Two-electron density-matrix bounds for vinylene carbonate (C₃H₂O₃), (10e, 10o)

The model geometry is planar C2v, with these bond lengths in Å: C1–O1 1.19; C1–O2, C1–O3 1.36; C2–O2, C3–O3 1.36; C2–C3 1.33; C2–H1, C3–H2 1.07. Angles: O3–C1–O2 108°, H1–C2–O2 118°. H is the Coulomb Hamiltonian of 10 electrons in the 10 natural orbitals of a ¹A₁ CASSCF/cc-pVDZ solution, with 17 inner orbitals (9 a₁, 1 a₂, 1 b₁, 6 b₂) kept full. This finite model is defined by its integrals in double precision, and its lower bounds say nothing about the continuum.

Orbitals (C2v labels; main atomic weights):
1 (a₁): σ(C–C, C–H); C2/C3 2s 52%, C2/C3 2p 28%
2 (b₂): σ(C–H); H 1s 43%, C2/C3 2p 36%
3 (a₁): σ(C–C, C–H); C2/C3 2p 73%, H 1s 24%
4 (b₁): π(C1–O1); O1 2p 68%, C1 2p 25%
5 (b₁): π(C2–C3); C2/C3 2p 93%
6 (a₂): π*(C2–C3); C2/C3 2p 92%
7 (b₁): π*(C1–O1); C1 2p 55%, O1 2p 26%
8 (b₂): σ*(C–C, C–H); C2/C3 2s 57%, H 1s 25%
9 (a₁): σ*(C–H); H 1s 55%, C2/C3 2s 20%
10 (b₂): σ*(C–C, C–H); C2/C3 2p 62%, H 1s 30%

The determinant Φ with occupations |2222200000⟩ lies at −339.3589 hartree. E is H's lowest singlet eigenvalue, in millihartree (mEh) from there, and −E will be called the correlation energy. How closely does each positivity condition bound E, and what does it forbid?

Energy bounds are rounded outwards (lower ones down, upper ones up). The gaps and percentages that follow come from the printed numbers, and are rounded down where marked ≥.

⟨H⟩ is linear in the one- and two-electron density matrices (the moments), so its minimum under conditions that every state obeys is a lower bound, here certified in interval arithmetic. The minimizing moments are called the optimum. With annihilators a, occupations n = a†a and their total N, ⟨B†B⟩ ≥ 0 for any linear combination B of monomials aa (D), a†a† (Q) or a†a (G). For aaa (T1) or a†aa (T2), the three-electron terms cancel in ⟨B†B + BB†⟩ ≥ 0. The moments are spin-invariant, and obey the sum rules ⟨X(N − 10)⟩ = ⟨XS_z⟩ = 0 for X = 1 or a†a. So the 10 electrons form 15 singlet and 30 triplet pairs, as do the 10 holes. The 722 distinct moments fill blocks of these sizes.
operators | A₁ | A₂ | B₁ | B₂
D, Q, spin 0 | 19 | 12 | 12 | 12
D, Q, spin 1 | 9 | 12 | 12 | 12
G, spin 0 | 28 | 24 | 24 | 24
G, spin 1 | 28 | 24 | 24 | 24
T1, spin 1/2 | 83 | 81 | 83 | 83
T1, spin 3/2 | 28 | 36 | 28 | 28
T2, spin 1/2 | 252 | 244 | 252 | 252
T2, spin 3/2 | 111 | 117 | 111 | 111

H couples Φ by V = 141 mEh to a function with occupations |2222020000⟩ that lies Δ = 722 above it, so those two alone reach about Δ/2 − √(V² + Δ²/4) = −27. Full CI (4,956 ¹A₁ functions) gives a state Ψ with the leading weights |2222200000⟩ 0.917, |2222020000⟩ 0.025, |2220202000⟩ 0.020, |1222110100⟩ 0.0054, |2212110001⟩ 0.0038, |2112200011⟩ 0.0030 and occupations 1.984, 1.981, 1.979, 1.954, 1.929, 0.071, 0.047, 0.021, 0.018, 0.015. Ψ proves E ≤ −123.463 and is numerically exact, so a lower bound's gap to that is its own slack. Among cheaper upper bounds, CISD (99 functions) gives −115.9, CISDT (525 functions) gives −116.1 and CISDTQ (1,702 functions) gives −123.269.

In the ladder, Pauli caps each spin orbital at one electron. An eigenvalue is the least value of a condition's mean square over B with coefficients of norm 1, and the last column has those below −10⁻⁵ of the next two conditions, at each optimum.
conditions | E ≥ | gap | gap over −E | seconds | eigenvalues
D | −6366 | 6242.537 | 5056% | 0.2 | Q −4.0, G −20
D+Pauli | −5057 | 4933.537 | 3996% | 0.2 | Q −1.0, G −7.9
DQ | −1337 | 1213.537 | 983% | 0.2 | G −4.0, T1 −0.50
DG | −139.16 | 15.697 | 13% | 0.3 | Q −0.034, T1 −0.033
DQG | −134.91 | 11.447 | 9.3% | 0.4 | T1 −0.0054, T2 −0.013
DQG+T1 | −126.03 | 2.567 | 2.1% | 0.9 | T2 −0.0067
DQG+T2 | −123.715 | 0.252 | 0.20% | 6.7 | –
DQG+T1+T2 | −123.714 | 0.251 | 0.20% | 7.6 | –

D alone lets orbital 2 [σ(C–H)] hold 4.77 electrons, and Pauli closes 21% of the D gap.

The D+Pauli optimum violates Q, for example on orbitals 1, 3 [σ(C–C, C–H)]. For B = a†₁↑a†₃↑, B†B = (1−n₁↑)(1−n₃↑) = 1 − n₁↑ − n₃↑ + n₁↑n₃↑ has the rounded mean 0.000 in Ψ, but −0.979 in that optimum. In all, Q closes 75% of the D+Pauli gap. Imposing this inequality alone gives E ≥ −4802, or 6.9% of the gain from Q. All of Q on these 2 orbitals gives E ≥ −4407, or 17% of that gain.

The DQ optimum violates G, for example on orbitals 1 [σ(C–C, C–H)], 5 [π(C2–C3)], 7 [π*(C1–O1)] and 9 [σ*(C–H)]. Take B₁ = a†₉↑a₇↑ and B₂ = a†₁↑a₅↑.
rounded mean of | Ψ | DQ
B₁†B₁ = n₇↑(1−n₉↑) = n₇↑ − n₇↑n₉↑ | 0.023 | 0.485
B₂†B₂ = (1−n₁↑)n₅↑ = n₅↑ − n₁↑n₅↑ | 0.007 | 0.071
B₁†B₂ = a†₇↑a₉↑a†₁↑a₅↑ = a†₁↑a†₇↑a₉↑a₅↑ | 0.000 | 1.073
In the last column the cross term's size exceeds the Cauchy–Schwarz limit √(0.485×0.071) = 0.186. For B = B₁ − B₂, ⟨B†B⟩ = 0.485 + 0.071 − 2×1.073 = −1.590, against 0.030 in Ψ. In all, G closes 99.1% of the DQ gap. Imposing this 2×2 block alone gains next to nothing. All of G on these 4 orbitals gives E ≥ −1333, or 0.3% of the gain from G.

The DG optimum violates Q, for example on orbitals 2 [σ(C–H)], 5 [π(C2–C3)] and 6 [π*(C2–C3)]. Take B₁ = a†₆↑a†₆↓, B₂ = a†₅↑a†₅↓ and B₃ = a†₂↑a†₂↓.
rounded mean of | Ψ | DG
B₁†B₁ = (1−n₆↑)(1−n₆↓) = 1 − n₆↑ − n₆↓ + n₆↑n₆↓ | 0.958 | 0.955
B₂†B₂ = (1−n₅↑)(1−n₅↓) = 1 − n₅↑ − n₅↓ + n₅↑n₅↓ | 0.027 | 0.035
B₃†B₃ = (1−n₂↑)(1−n₂↓) = 1 − n₂↑ − n₂↓ + n₂↑n₂↓ | 0.004 | 0.008
B₁†B₂ = a₆↓a₆↑a†₅↑a†₅↓ = a†₅↑a†₅↓a₆↓a₆↑ | −0.159 | −0.170
B₁†B₃ = a₆↓a₆↑a†₂↑a†₂↓ = a†₂↑a†₂↓a₆↓a₆↑ | −0.017 | −0.066
B₂†B₃ = a₅↓a₅↑a†₂↑a†₂↓ = a†₂↑a†₂↓a₅↓a₅↑ | 0.003 | −0.007
For B = B₁ + 3B₂ + 3B₃, the last column gives ⟨B†B⟩ = 0.955 + 9×0.035 + 9×0.008 − 6×0.170 − 6×0.066 − 18×0.007 = −0.200, against 0.235 in Ψ. In all, Q closes 27% of the DG gap. Imposing this 3×3 block alone gives E ≥ −138.89, or 6.4% of the gain from Q. All of Q on these 3 orbitals gives E ≥ −138.89, or 6.4% of that gain.

The DQG optimum violates T1, for example on orbitals 4 [π(C1–O1)], 5 [π(C2–C3)] and 7 [π*(C1–O1)]. For B = a₇↑a₅↑a₄↑ (braces are anticommutators), {B†, B} = n₄↑n₅↑n₇↑ + (1−n₄↑)(1−n₅↑)(1−n₇↑) = 1 − n₄↑ − n₅↑ − n₇↑ + n₄↑n₅↑ + n₄↑n₇↑ + n₅↑n₇↑ has the rounded mean 0.0000 in Ψ, but −0.0018 in that optimum. In all, T1 closes 78% of the DQG gap. Imposing this inequality alone gives E ≥ −134.74, or 1.9% of the gain from T1. All of T1 on these 3 orbitals gives E ≥ −134.69, or 2.5% of that gain.

The DQG optimum violates T2, for example on orbitals 4 [π(C1–O1)], 5 [π(C2–C3)], 6 [π*(C2–C3)] and 7 [π*(C1–O1)]. Take B₁ = a†₆↓a₇↑a₅↑ and B₂ = a†₆↓a₇↑a₄↑.
rounded mean of | Ψ | DQG
{B₁†, B₁} = n₅↑(1−n₆↓)n₇↑ + (1−n₅↑)n₆↓(1−n₇↑) = n₆↓ − n₅↑n₆↓ + n₅↑n₇↑ − n₆↓n₇↑ | 0.0492 | 0.0513
{B₂†, B₂} = n₄↑(1−n₆↓)n₇↑ + (1−n₄↑)n₆↓(1−n₇↑) | 0.0017 | −0.0001
{B₁†, B₂} = [(1−n₆↓)n₇↑ − n₆↓(1−n₇↑)]a†₅↑a₄↑ = −(n₆↓ − n₇↑)a†₅↑a₄↑ | 0.0088 | 0.0097
The last column's −0.0001 for B₂ is already impossible, and the cross term makes it worse. For B = B₁ − 4B₂, ⟨B†B + BB†⟩ = 0.0513 − 16×0.0001 − 8×0.0097 = −0.0279, against 0.0060 in Ψ. In all, T2 closes 98% of the DQG gap. Imposing this 2×2 block alone gives E ≥ −134.78, or 1.2% of the gain from T2. All of T2 on these 4 orbitals gives E ≥ −134.69, or 2.0% of that gain.

The DQG+T1 optimum violates T2, for example on orbitals 4 [π(C1–O1)], 5 [π(C2–C3)], 7 [π*(C1–O1)] and 8 [σ*(C–C, C–H)]. Take B₁ = a†₈↑a₇↑a₅↑ and B₂ = a†₈↑a₇↑a₄↑.
rounded mean of | Ψ | DQG+T1
{B₁†, B₁} = n₅↑n₇↑(1−n₈↑) + (1−n₅↑)(1−n₇↑)n₈↑ = n₈↑ + n₅↑n₇↑ − n₅↑n₈↑ − n₇↑n₈↑ | 0.02325 | 0.01754
{B₂†, B₂} = n₄↑n₇↑(1−n₈↑) + (1−n₄↑)(1−n₇↑)n₈↑ | 0.00119 | 0.00075
{B₁†, B₂} = [n₇↑(1−n₈↑) − (1−n₇↑)n₈↑]a†₅↑a₄↑ = (n₇↑ − n₈↑)a†₅↑a₄↑ | 0.00516 | 0.00387
In the last column the cross term's size exceeds the Cauchy–Schwarz limit √(0.01754×0.00075) = 0.00363. For B = B₁ − 4B₂, ⟨B†B + BB†⟩ = 0.01754 + 16×0.00075 − 8×0.00387 = −0.00142, against 0.00101 in Ψ. In all, T2 closes 90% of the DQG+T1 gap. Imposing this 2×2 block alone gains next to nothing. All of T2 on these 4 orbitals gives E ≥ −126.00, or 1.3% of the gain from T2.

The optima's moments, here and above, are uncertified. In this selection, n with no arrow counts both spins, and S is an orbital's spin.
rounded mean of | Ψ | DQG+T1+T2 | DQG+T1 | DQG | DQ
n₁ | 1.984 | 1.984 | 1.984 | 1.981 | 1.000
n₂ | 1.981 | 1.981 | 1.981 | 1.977 | 1.000
n₃ | 1.979 | 1.979 | 1.977 | 1.978 | 1.000
n₄ | 1.954 | 1.954 | 1.954 | 1.954 | 1.000
n₅ | 1.929 | 1.929 | 1.927 | 1.917 | 1.000
n₆ | 0.071 | 0.071 | 0.073 | 0.083 | 1.000
n₇ | 0.047 | 0.047 | 0.047 | 0.047 | 1.000
n₈ | 0.021 | 0.021 | 0.022 | 0.023 | 1.000
n₉ | 0.018 | 0.019 | 0.020 | 0.023 | 1.000
n₁₀ | 0.015 | 0.015 | 0.016 | 0.018 | 1.000
a†₆↑a†₆↓a₅↓a₅↑ | −0.159 | −0.159 | −0.160 | −0.167 | −0.007
a†₇↑a†₇↓a₄↓a₄↑ | −0.143 | −0.143 | −0.143 | −0.144 | 0.000
a†₉↑a†₉↓a₂↓a₂↑ | −0.042 | −0.042 | −0.039 | −0.040 | −0.248
S₅·S₆ | −0.006 | −0.005 | −0.005 | −0.004 | 0.037
S₆·S₈ | −0.004 | −0.004 | −0.004 | −0.007 | 0.424

So −123.714 ≤ E ≤ −123.463. CISD provably holds at least 115.9/134.91 ≥ 85.9% of the correlation energy by DQG, and 115.9/123.714 ≥ 93.6% by DQG+T1+T2.